Pairing of 18 active spin-½ fermions in an evenly spaced ladder of 6-fold levels: quasi-spin bounds

The model keeps six levels at ε = 0, 1, 2, 3, 4, 5 (in model units), with room for Ω = 3, 3, 3, 3, 3, 3 time-reversed pairs. All 18 spin-½ fermions are paired (seniority 0). With p_j pairs in level j, and S₊ = Σ S_j₊ creating a pair in any state,
H = 2 p₂ + 4 p₃ + 6 p₄ + 8 p₅ + 10 p₆ − G S₊S₋, G = 0.3.
Bound the lowest energy E in this sector.

Bounds are rounded outwards (lower ones down, upper ones up), and the terms that go into them to the safe side. Gaps come from the printed numbers, unless stated otherwise.

The levels are quasi-spins 3/2, 3/2, 3/2, 3/2, 3/2, 3/2, with S_j₊S_j₋ = p_j(Ω_j − p_j + 1). The Fermi sea p = (3, 3, 3, 0, 0, 0) gives E ≤ 18 − 0.3·(3·1 + 3·1 + 3·1) = 15.3. The total quasi-spin is ≤ 9, so its Casimir gives S₊S₋ ≤ 9·10 = 90 and E ≥ 18 − 0.3·90 = −9. The state φ that attains 90 fills each level to 1/2, and has energy (1/2)·90 − 27 ≤ 18.00.

Schur complement. The state φ draws 9 of 18 places without replacement, so its energy variance is (9·9/17)·[660/18 − (90/18)²] ≤ 55.589. Orthogonal to φ the quasi-spin is ≤ 8, so S₊S₋ ≤ 8·9 and H ≥ 18 − 0.3·72 = −3.6. The lower root of (18 − E)(−3.6 − E) = 55.589 gives E ≥ −5.93.

Pair vibrations (RPA). Close the lowest three levels, with nine pairs and energy 18. Let b = S_j₋/√Ω_j above and S_j₊/√Ω_j below. Then b†b is at most the number of excitations and [b, b†] ≤ 1, so Bogoliubov's sum of squares for true bosons, if stable, still bounds H from below. Give the bosons the coupling 0.1, and bound the other 0.2 of G by the Casimir. The modes solve
3/z + 3/(z − 2) + 3/(z − 4) + 3/(6 − z) + 3/(8 − z) + 3/(10 − z) = 1/0.1.
At z = 4.663 the left side is at most 0.64337 + 1.12655 + 4.52489 + 2.24383 + 0.89902 + 0.56212 < 1/0.1, so this chemical potential is stable, and the roots below that are ≤ 0.266, 2.342 and 4.663. Their shifts from the closed levels give the zero-point energy, so E ≥ 18 − (0.266 − 0) − (2.342 − 2) − (4.663 − 4) − 0.2·90 ≥ −1.28.

Two-level pieces. Write H as a sum of five pieces, each with one step of the spectrum and a share of G, so that E is at least the sum of their minima. With q pairs above level k, a piece is tridiagonal in q, for two quasi-spins that Perron–Frobenius makes maximal.
k | piece | quasi-spins | q | lowest ≥
1 | 2 q − 0.012 S₊S₋ | 3/2, 15/2 | 6 to 9 | 11.230
2 | 2 q − 0.084 S₊S₋ | 3, 6 | 3 to 9 | 1.857
3 | 2 q − 0.108 S₊S₋ | 9/2, 9/2 | 0 to 9 | −3.188
4 | 2 q − 0.084 S₊S₋ | 6, 3 | 0 to 6 | −4.143
5 | 2 q − 0.012 S₊S₋ | 15/2, 3/2 | 0 to 3 | −0.770
Piece 1 has diagonal (11.244, 13.196, 15.196, 17.244) and off-diagonal −0.012·(√189, 16, √189). Shifted by −11.230, its pivots are 0.0140, 0.0220, 2.29, 6.0 > 0.
Piece 2 has diagonal (2.976, 4.136, 5.632, 7.464, 9.632, 12.136, 14.976) and off-diagonal −0.084·(√216, 20, √504, √504, 20, √216). Shifted by −1.857, its pivots are 1.12, 0.917, 0.697, 0.505, 0.739, 6.46, 13 > 0.
Piece 5 has diagonal (−0.756, 1.196, 3.196, 5.244) and off-diagonal −0.012·(√189, 16, √189). Shifted by 0.770, its pivots are 0.0140, 0.0220, 2.29, 6.0 > 0.
Summing all five, E ≥ 4.98.

Barta. No off-diagonal element of H is positive, so E is at least the least local energy Hψ/ψ of any ψ > 0. With the amplitude Π x_j^p_j on each placement of the 9 pairs, Hψ/ψ = Σ 2ε_j p_j − G[9 + (Σ p_j/x_j)(Σ (Ω_j − p_j) x_j)]. For x = 1, 0.917, 0.693, 0.416, 0.315, 0.289, the five lowest of the 580 fillings p and the highest are
(3, 3, 0, 3, 0, 0): 24 − 0.3·(9 + 13.484·3.891) ≥ 5.56
(3, 3, 3, 0, 0, 0): 18 − 0.3·(9 + 10.601·3.06) ≥ 5.56
(3, 0, 0, 3, 3, 0): 42 − 0.3·(9 + 19.7354·5.697) ≥ 5.57
(0, 0, 0, 3, 3, 3): 72 − 0.3·(9 + 27.116·7.83) ≥ 5.60
(3, 3, 1, 2, 0, 0): 22 − 0.3·(9 + 12.523·3.614) ≥ 5.72
(0, 3, 3, 0, 0, 3): 48 − 0.3·(9 + 17.982·5.193) ≥ 17.28
So E ≥ 5.56.

The projected BCS state (S₁₊ + 0.73 S₂₊ + 0.49 S₃₊ + 0.31 S₄₊ + 0.21 S₅₊ + 0.15 S₆₊)⁹|0⟩/9! has a squared norm of about 0.0936, the t⁹ coefficient of (1 + t)³ (1 + 0.5329 t)³ (1 + 0.2401 t)³ (1 + 0.0961 t)³ (1 + 0.0441 t)³ (1 + 0.0225 t)³. It has ⟨p⟩ ≈ 2.64, 2.38, 1.87, 1.13, 0.626, 0.347 and, from unrounded values, Σ 2ε_j⟨p_j⟩ ≤ 27.507 and ⟨S₊S₋⟩ ≥ 63.2219, so E ≤ 27.507 − 0.3·63.2219 ≤ 8.541. Barta's least and greatest local energies Hψ/ψ for a converged ψ > 0 (580 components, 30 ms) give 8.508 ≤ E ≤ 8.509, with ⟨p⟩ ≈ 2.65, 2.39, 1.87, 1.13, 0.611, 0.354. That upper bound is a gain of 6.791 on the sea, of which this projected state misses 0.47%.

The column G = 0.3 gives the gap from each lower bound above to 8.509, as a share of that gain. The other two use their own gains, and retuned, unrounded bounds.
method | G = 0.075 | G = 0.3 | G = 1.2 | time
Casimir | 4513% | 258% | 34% | <1 ms
Schur | 5014% | 213% | 11% | <1 ms
bosons | 12% | 144% | 22% | 0.1 s
two-level pieces | 401% | 52% | 2.2% | 90 ms
Barta | 426% | 43% | 2.1% | 30 ms